Temple's bound with a proved gap for the trivinylmethyl radical in the Hubbard model

The molecule is C₇H₉, with the SMILES [CH2]C=C(C=C)C=C. Its seven carbons, numbered in that order, have one π orbital each, and the six bonds are 1–2–3–4–5, 6–7 and 3–6. The Hamiltonian is H = −t Σ hᵢⱼ + U Σ nᵢ↑nᵢ↓, where hᵢⱼ = Σσ (c†ᵢσ cⱼσ + h.c.) hops along a bond. Here t = 1 and U = 1.5, so energies are in units of t.

With seven π electrons and total spin 1/2, this finite lattice model has 784 multiplets, with energies E₀ ≤ E₁ ≤ …. We bound E₀ from both sides, using only products of the Hamiltonian with vectors.

Bounds are rounded outwards: lower ones (including Temple's ρ) down, and upper ones (the mean energies) up, after a tiny safety margin that can shift even round values. Differences and percentages come from the printed numbers.

Temple's inequality says that a state with mean energy m and variance σ² gives E₀ ≥ m − σ²/(ρ − m), provided that m < ρ ≤ E₁. It follows from ⟨(H − E₀)(H − ρ)⟩ ≥ 0. A Ritz value for E₁ is an upper bound, so it can't serve as ρ. But the repulsion is positive, so no level Eⱼ falls as U grows, and at U = 0 all are known. The Hückel levels are ±2, ±1 (twice) and 0. Listing their occupations from the lowest up, the free doublets begin:

level | occupations | energy
E₀ | 2221 | −8.000
E₁–E₄ | 22201, 222001, 2122, … | −7.000
E₅–E₁₄ | 2220001, 21211, 212101, … | −6.000
E₁₅–E₃₈ | 2121001, 212011, 2211001, … | −5.000

The free E₁ gives ρ = −7.001, but at U = 1.5 the best trial state has m = −5.8123808, which is above it. So start from E₁₅ ≥ −5.001 and raise U in steps, with the start and the steps planned from the numerical low spectrum up to the final U. Eⱼ ≥ x means that at most j levels lie below x, so finding i of them in a window under x leaves at most j − i below the window, there and at all larger U. Residuals verify each value to 10⁻⁴ (0.01 s in all, without the planning).

U | known | eigenvalues found below that | conclusion
0.5 | E₁₅ ≥ −5.001 | −5.0057, −5.0663, −5.1056, −5.1056, −5.1079, −5.1544, −5.1544, −5.1638, −5.1954, −5.2996 | E₅ ≥ −5.300
0.95 | E₅ ≥ −5.300 | −5.3140, −5.3140 | E₃ ≥ −5.315
1.15 | E₃ ≥ −5.315 | −5.35791, −5.35791 | E₁ ≥ −5.359

So ρ = −5.359 is valid at U = 1.5, whereas such a chain from E₅ is estimated to end near −6.23. The trial states are Lanczos vectors grown from the free ground doublet, which has Σ⟨nᵢ↑nᵢ↓⟩ = 4×0.2344 + 3×0.2500 = 1.6876, and so m ≈ −8.000 + 1.5×1.6876. The tridiagonal matrix begins with −5.47, −0.79, 1.31, 2.07, 3.62 on its diagonal and 1.20, 2.12, 3.31, 3.63 beside it. Lehmann's bound is Temple's for the vector of the same Krylov space that makes it highest. Widths are shares of the 0.344 that m gains in all.

Lanczos steps | m ≥ E₀ | σ² | ρ − m | Temple | width | Lehmann | width
0 | −5.4687 | 1.44 | 0.1097 | −18.6 | 3817% | −18.6 | 3817%
1 | −5.757 | 0.247 | 0.398 | −6.38 | 181% | −6.30 | 158%
2 | −5.797 | 0.0676 | 0.438 | −5.96 | 47% | −5.92 | 36%
3 | −5.8079 | 0.0234 | 0.4489 | −5.861 | 15% | −5.843 | 10%
4 | −5.811 | 0.00740 | 0.452 | −5.828 | 4.9% | −5.822 | 3.2%
6 | −5.81230 | 0.000397 | 0.45330 | −5.81318 | 0.26% | −5.81295 | 0.19%
8 | −5.812373 | 0.000039 | 0.453373 | −5.812460 | 0.025% | −5.812430 | 0.017%
10 | −5.8123808 | 0.0000029 | 0.4533808 | −5.812388 | 0.0021% | −5.812385 | 0.0012%

Taking E₀ ≈ −5.8123808, after two steps the upper bound is off by 0.015 and Temple's by 0.15. The inequality allows the admixed states to sit at ρ, 0.453 above E₀, while their typical excitation energy σ²/(m − E₀) is 0.0676/0.015 ≈ 4.5. The numerical E₁ ≈ −4.947 in place of ρ would narrow Temple's last bracket by a factor of 1.91. Temple's last bound is −5.812388, and Lehmann's best gives −5.812385 ≤ E₀ ≤ −5.8123808. This doublet is nondegenerate, with the next at least 0.4533808 higher.